Two proposed lower bounds for three attracting masses, 1, 3 and 3

In the 3D continuum (ħ = 1), three particles with masses 1, 3 and 3 have
H = p₁²/2 + p₂²/6 + p₃²/6 − 2/r₁₂ − 5/r₁₃ − 2/r₂₃.
E is the bottom of the spectrum at zero total momentum, with no exchange symmetry imposed.
Test these claims.
(a) E is concave in the inverse masses and couplings, so they may be replaced by their means, 5/9 and 3. Hall and Post's bound then gives E ≥ −(9/8)·3²/(5/9).
(b) Replace each −g/r by its tangent in r², −3g/(2d) + gr²/(2d³), with g/d³ = 4mᵢmⱼ. All six modes then have frequency √28, so E ≥ 3√28 − 1.5·(48^(1/3) + 300^(1/3) + 144^(1/3)).

Final and intermediate bounds are rounded outwards (lower ones down, upper ones up) unless marked otherwise, with their coefficients rounded in the safe direction. The gap comes from the printed bounds.

1. A trial state. Any state's mean energy bounds E from above. Put r₁₂ = x + y, r₁₃ = x + z, r₂₃ = y + z, with volume r₁₂r₁₃r₂₃ dx dy dz. For the weight exp(−αx − βy − γz), let Π = αβγ. In units of 1/Π³, the overlap (the integral of 1) is 2(α + β + γ)(αβ + αγ + βγ) − 4Π, and the integral of 1/r₁₂ is 2α²β² + (α + β + γ)Π. By parts, ψ = e^(−F) has ⟨p²⟩ = ⟨∇²F⟩/2. Take ψ = exp(−r₁₂/2 − r₁₃ − r₂₃).
ψ² has (α, β, γ) = (3, 3, 4), Π = 36 and overlap 2·10·33 − 4·36 = 516. 1/r₁₂ gives 2·9² + 360 = 522, 1/r₁₃ gives 2·12² + 360 = 648 and 1/r₂₃ gives 2·12² + 360 = 648.
Then p₁² gives (1/2)·522 + 648 = 909, p₂² gives (1/2)·522 + 648 = 909 and p₃² gives 648 + 648 = 1296. The kinetic energy is (1/2)·909 + (1/6)·909 + (1/6)·1296 = 822 and the net attraction is 2·522 + 5·648 + 2·648 = 5580.
Multiplying the exponents by λ gives ⟨H⟩ ≤ 1.5931λ² − 10.813λ. At λ ≈ 3.394, E ≤ −10.813²/(4·1.5931) ≤ −18.34.

2. A bound that holds. Each of these momenta is conjugate to its pair's separation, and is squared using p₁ + p₂ + p₃ = 0:
k₁₂ = p₁/2 − p₂/2, k₁₂² = p₁²/2 + p₂²/2 − p₃²/4
k₁₃ = 0.7p₁ − 0.3p₃, k₁₃² = 0.7p₁² − 0.21p₂² + 0.3p₃²
k₂₃ = 3p₂/4 − p₃/4, k₂₃² = −3p₁²/16 + 3p₂²/4 + p₃²/4
The kinetic energy is at least 0.256k₁₂² + 0.588k₁₃² + 0.216k₂₃², term by term:
p₁²: (1/2)·0.256 + 0.7·0.588 − (3/16)·0.216 ≤ 1/2
p₂²: (1/2)·0.256 − 0.21·0.588 + (3/4)·0.216 ≤ 1/6
p₃²: −(1/4)·0.256 + 0.3·0.588 + (1/4)·0.216 ≤ 1/6
As ak² − g/r ≥ −g²/(4a), E ≥ −(4/0.256 + 25/0.588 + 4/0.216)/4 ≥ −19.17.

3. The claims.
(a) comes to −18.23 (rounded down), and is false: the trial state lies at least 0.11 below it. Concavity runs the other way: the symmetric system is the mean of the six relabellings of this one, so its energy is at least E.
(b) comes to −7.49 (rounded down), and is false: the trial state lies at least 10.85 below it. −1/r is concave in r², so its tangents lie above it, and the number is an upper bound.

Result: −19.17 ≤ E ≤ −18.34. The gap is 4.5% of the trial state's total binding, 18.34.